Five pairs in 10 levels of a triaxial oscillator, with constant pairing

A grain has 10 twofold levels at ε₁, …, ε₁₀ = 0, 0.5, 1.4, 4.3, 4.7, 5.2, 5.7, 6.2, 7.1, 9. With b_i† creating a pair in level i and n_i = b_i†b_i = 0 or 1, H = Σ 2ε_i n_i − Σ G_ij b_i†b_j, where G_ij = 0.8 for all i and j. Bound the lowest energy E of 10 electrons that are all paired (252 states).

Bounds are rounded outwards (lower ones down, upper ones up). Gaps come from the printed numbers.

The best single filling of five levels gives E ≤ 21.8 − 4 = 17.8. Second-order perturbation theory lowers that by 0.8²/1 + 0.8²/1.8 + 0.8²/2 + 0.8²/2.8 + … (25 terms) ≈ 3.161, to 14.639, which the bounds below show to be over E. ⟨H⟩ is linear in the positive matrix P_ij = ⟨b_i†b_j⟩ of trace 5, and a single pair's energies are ≥ −2.95, 0.52, 2.22, 6.77, …, so E ≥ 5·(−2.95) = −14.75. Yang's cap of 5·6/10 = 3 on P's eigenvalues gives E ≥ 3·(−2.95) + 2·0.52 ≥ −7.81.

Projected BCS gives E ≤ 10.880 and diagonalization gives E ≤ 10.851, a gain of 6.949 on the single filling, and gaps are shares of that. Minimizing ⟨H⟩ under more and more conditions that every state obeys (⪰ 0 marks a Gram matrix) gives lower bounds:
(1) P ⪰ 0, ⟨n_i⟩ ≤ 1 and Σ⟨n_i⟩ = 5 (55 moments, 20 ms): E ≥ −9.857, gap 298%. This optimum has |P(1,2)| = 1.00, above √((1 − ⟨n₁⟩)(1 − ⟨n₂⟩)) = √((1 − 1.00)(1 − 1.00)), which (2) forbids.
(2) Holes, ⟨b_i b_j†⟩ ⪰ 0 (55 moments, 20 ms): E ≥ 3.639, gap 104%.
(3) Positive density matrices for all 45 sets of two levels (100 moments, 0.1 s): E ≥ 3.639, no gain to these digits.
(4) ⟨n_i n_j⟩ ⪰ 0 and Σ_j ⟨n_i n_j⟩ = 5⟨n_i⟩ (100 moments, 80 ms): E ≥ 10.696, gap 2.2%.
(5) The 20 matrices ⟨m b_i†b_j + (1 − m) b_j b_i†⟩ ⪰ 0, with m = n_k or 1 − n_k and i, j ≠ k (100 moments, 0.1 s): E ≥ 10.696, no gain to these digits.
(6) Both halves of (5) separately, with Σ_(k≠i,j) ⟨n_k b_i†b_j⟩ = 4 P_ij for i ≠ j (460 moments, 0.4 s): E ≥ 10.703, gap 2.1%.
At (5), dropping (2) gives 10.596, (3) gives 4.934 and (4) gives 8.430.

Some of the moments at some of these optima (uncertified), beside the trial states':
optimum | (1) | (2) | (4) | projected BCS | diagonalization
⟨n₁⟩ | 1.00 | 0.66 | 0.91 | 0.91 | 0.91
⟨n₂⟩ | 1.00 | 0.58 | 0.90 | 0.90 | 0.90
⟨n₃⟩ | 1.00 | 0.50 | 0.86 | 0.87 | 0.87
⟨n₄⟩ | 0.51 | 0.50 | 0.59 | 0.57 | 0.57
⟨n₅⟩ | 0.41 | 0.50 | 0.51 | 0.50 | 0.50
⟨n₆⟩ | 0.33 | 0.50 | 0.40 | 0.40 | 0.40
⟨n₇⟩ | 0.27 | 0.50 | 0.31 | 0.32 | 0.32
⟨n₈⟩ | 0.22 | 0.50 | 0.25 | 0.26 | 0.26
⟨n₉⟩ | 0.17 | 0.50 | 0.17 | 0.18 | 0.18
⟨n₁₀⟩ | 0.10 | 0.26 | 0.09 | 0.09 | 0.09
P(5,1) | 0.64 | 0.41 | 0.15 | 0.16 | 0.16
P(5,4) | 0.46 | 0.50 | 0.26 | 0.29 | 0.29
P(5,6) | 0.37 | 0.50 | 0.33 | 0.29 | 0.30
P(5,7) | 0.33 | 0.50 | 0.30 | 0.28 | 0.28
P(5,10) | 0.20 | 0.36 | 0.15 | 0.17 | 0.17
P's top eigenvalue | 5.00 | 4.57 | 2.23 | 2.22 | 2.22

So E is 10.703 to 10.851, with the lower bound from step (6), whose own certificate isn't printed. Other sectors are bounded by separate runs of step (6) and of the trial states. With levels 5 and 6 blocked by single electrons (energy 4.7 + 5.2) and four pairs in the rest, the total is 16.738 to 16.820. Breaking that pair changes the energy by 5.887 to 6.117, against 0.5 without interaction. With levels 4 and 6 blocked by single electrons (energy 4.3 + 5.2) and four pairs in the rest, the total is 16.859 to 16.939. Breaking that pair changes the energy by 6.008 to 6.236, against 0.9 without interaction.